Weighted clusters for the transverse-field Ising ferromagnet on a bond-depleted simple cubic lattice, J = (−1, −1, −1, −1), h = 2

Spins 1/2 with Pauli matrices X, Y, Z sit on an infinite simple cubic lattice with 1/3 of its bonds removed. Its 3D cell has three sites (A, B1, B2), and A(1,0,0) is A shifted by (1,0,0) cells. Each cell's six bonds form four symmetry classes:
class 1, J₁ = −1: A–A(1,0,0) (making chains)
class 2, J₂ = −1: A–B1, A–B2(0,1,0) (making three-site paths)
class 3, J₃ = −1: B1–B2(0,0,1) (making dimers)
class 4, J₄ = −1: A–B1(0,1,0), A–B2 (making three-site paths)
H = Σ J ZᵢZⱼ − h Σ Xᵢ counts each bond once, with h = 2. Bound the ground-state energy per site, e.

Bounds are rounded outwards (lower ones down, upper ones up). Unless stated otherwise, gaps and percentages come from the printed numbers.

Let z₁, z₂, z₃, z₄ be the means of ⟨ZZ⟩ over each class and x(A), x(B) those of ⟨X⟩ over each letter's sites. Then e = −(1/3)z₁ − (2/3)z₂ − (1/3)z₃ − (2/3)z₄ − (2/3)x(A) − (4/3)x(B). A site's X term anticommutes with its half of its bonds, of norm 3 at an A site and 1.5 at a B site. Their squares add, so e ≥ −(1/3)√(2² + 3²) − (2/3)√(2² + 1.5²) ≥ −2.8686.

Any state bounds e from above. These repeat a unit along the given cell vectors, perhaps with commuting or disjoint gates on top, so that interval arithmetic can evaluate them on the infinite lattice.
optimized unit | repeated by | e ≤
three unentangled spins | (1,0,0) (0,1,0) (0,0,1) | −2.5386
three spins with 6 commuting gates exp(−iθSᶻSᶻ), one a bond, in local axes | (1,0,0) (0,1,0) (0,0,1) | −2.5481
one 15-site cluster | (1,2,0) (1,0,1) (1,−1,−1) | −2.5458
one 12-site cluster joined by two 4-site and one 2-site gate | (2,0,1) (1,1,0) (1,−1,−1) | −2.5483

For Anderson's cluster bound, spread one cell's total couplings, −1 for z₁, −2 for z₂, −1 for z₃, −2 for z₄, −2 for x(A) and −4 for x(B), over the matching terms in a cluster, to make an operator W. Averaged over its symmetry copies, ⟨W⟩ = 3e in the ground state, so e ≥ λ/3 for its lowest eigenvalue λ. The weights can be tuned, and other terms added with weights that cancel over equivalent places, since neither changes that average. These are five of 35 clusters tried with tuned weights, each the best trade-off of bound and simplicity in its size range, except III, picked as a weaker contrast:
I, B1 with its three neighbours and four further sites: B1, A(0,−1,0), A, B2(0,0,1), B2, A(0,0,1), A(1,0,0), A(−1,0,0)
II, a square with six of its ten neighbours: A, B1, A(0,−1,0), B2, B1(0,0,−1), B2(0,0,1), A(1,0,0), A(−1,0,0), A(1,−1,0), A(−1,−1,0)
III, a hexagon with four of its twelve neighbours: A, B1, B2(0,0,1), A(0,0,1), B2(0,1,1), B1(0,1,0), A(1,0,0), A(−1,0,0), A(1,0,1), A(−1,0,1)
IV, A with its six neighbours and four further sites: A, A(1,0,0), A(−1,0,0), B1, B2(0,1,0), B2, B1(0,1,0), A(0,1,0), A(0,−1,0), B1(0,0,−1), B2(0,1,1)
V, A with its six neighbours and six further sites: A, A(1,0,0), A(−1,0,0), B1, B2(0,1,0), B2, B1(0,1,0), A(0,1,0), A(0,−1,0), B1(0,0,−1), B2(0,1,1), B2(0,0,1), B1(0,1,−1)

The table has certified lower bounds on e, with the number of free weights in brackets. The gap is from a row's best bound to the best trial state's energy, relative to that energy's magnitude, 2.5483.
cluster | sites | bonds by class | equal weights | tuned weights | added pair terms | added three-site terms | gap | seconds
I | 8 | 2+2+1+3 | −2.6312 | −2.5629 (8) | −2.5599 (17) | −2.5596 (45) | 0.44% | 1
II | 10 | 4+2+2+2 | −2.8042 | −2.5579 (2) | −2.5571 (5) | −2.5569 (12) | 0.34% | 0.8
III | 10 | 4+2+2+2 | −2.6727 | −2.5686 (2) | −2.5651 (5) | −2.5651 (12) | 0.66% | 0.7
IV | 11 | 2+4+2+4 | −2.6505 | −2.5555 (6) | −2.5535 (10) | −2.5532 (24) | 0.19% | 2
V | 13 | 2+4+4+4 | −2.7271 | −2.5522 (8) | −2.5512 (26) | not run | 0.11% | 13
On V, tuned weights close 98% of the gap from −2.7271 and added pair terms 0.56%. The 8 sites of I beat the 10 of III by 0.0055.

Number the sites of I from 1 to 8. Each row's terms share its weight evenly.
for | terms | equal weight | mean in a ground state of that W | tuned weight
z₁ | 3–7, 3–8 | −1 | 0.724 | −1
z₂ | 1–3 | −1 | 0.792 | −1.65
z₂ | 2–5 | −1 | 0.717 | −0.35
z₃ | 1–4 | −1 | 0.572 | −1
z₄ | 1–2 | −2/3 | 0.757 | −1.12
z₄ | 3–5 | −2/3 | 0.714 | −0.66
z₄ | 4–6 | −2/3 | 0.527 | −0.22
x(A) | 2 | −0.4 | 0.411 | −0.44
x(A) | 3 | −0.4 | 0.285 | −1.15
x(A) | 6 | −0.4 | 0.767 | −0.05
x(A) | 7, 8 | −0.8 | 0.677 | −0.36
x(B) | 1 | −4/3 | 0.559 | −2.58
x(B) | 4 | −4/3 | 0.749 | −0.71
x(B) | 5 | −4/3 | 0.665 | −0.71
Equal weights let x(A) be 0.285 on site 3 but 0.767 on the equivalent site 6. Tuning gives these two terms the weights −1.2 and −0.050, and both means become 0.448 in a mixture of the tuned W's lowest states. With these rounded weights, interval Cholesky factorization proves W ≥ −7.6887, so e ≥ −2.5629.

That optimum still tells apart operators that the lattice makes equivalent. Added terms equalize the sets (a), (b) and (c) in turn, each the best of up to four tried, using four of the nine further free weights.
set | added terms | mean just before its turn | weight
(a) | Y₁Y₃ | −0.110 | −0.15
(a) | Y₂Y₅ | −0.084 | 0.15
(b) | Z₁Z₆ | 0.671 | −0.323
(b) | Z₂Z₄ | 0.691 | 0.323
(c) | Y₁Y₂ | −0.100 | −0.21
(c) | Y₃Y₅ | −0.083 | 0.121
(c) | Y₄Y₆ | −0.078 | 0.089
The 14 earlier weights are now −1, −2.238, 0.238, −1, −1.976, −0.261, 0.237, −0.407, −1.213, −0.018, −0.362, −3.836, −0.155, −0.009. With this rounding, W ≥ −7.6808, so e ≥ −2.5603, a gain of 0.0026. With unrounded weights, the three steps bring 40%, 30% and 31% of the gain (101% in all, owing to rounding). The table's −2.5599 comes from a separate certificate, with all 17 free weights tuned to seven decimals.

The best lower bound is the table's entry for V with added pair terms, whose certificate isn't printed. So −2.5512 ≤ e ≤ −2.5483, which is 0.0097 to 0.0126 below the unentangled state's −2.5386. Quantum Monte Carlo on 960 sites at temperature 1/10 gives an uncertified −2.5490 ± 0.0003.
uncertified mean | optimum of cluster V | best trial state | difference × coefficient in e
z₁ | 0.8387 | 0.8461 | −0.0025
z₂ | 0.7204 | 0.7283 | −0.0053
z₃ | 0.6353 | 0.6426 | −0.0024
z₄ | 0.7203 | 0.7283 | −0.0053
x(A) | 0.4002 | 0.3874 | 0.0085
x(B) | 0.6243 | 0.6171 | 0.0096
The last column adds up to 0.0026, which differs from cluster V's gap of 0.0029 owing to rounding.

Retuning cluster IV, without added terms, at other values of h gives these bounds, beside some of its uncertified means:
h | e ≥ | x(A) | x(B)
0.5 | −2.0348 | 0.09 | 0.17
1 | −2.1389 | 0.18 | 0.33
1.5 | −2.3123 | 0.28 | 0.48
2.5 | −2.8732 | 0.59 | 0.77
3 | −3.2633 | 0.76 | 0.88
4 | −4.1641 | 0.91 | 0.95
Used as a trial state at another h, the original ground state has energy e + (−(1/3)x(A) − (2/3)x(B))(h − 2), which can't be below that row's bound. Since e ≤ −2.5483, h = 2.5 gives (1/3)x(A) + (2/3)x(B) ≤ (−2.8732 + 2.5483)/(−0.5) ≤ 0.650 and h = 1.5 gives (1/3)x(A) + (2/3)x(B) ≥ (−2.3123 + 2.5483)/0.5 ≥ 0.472.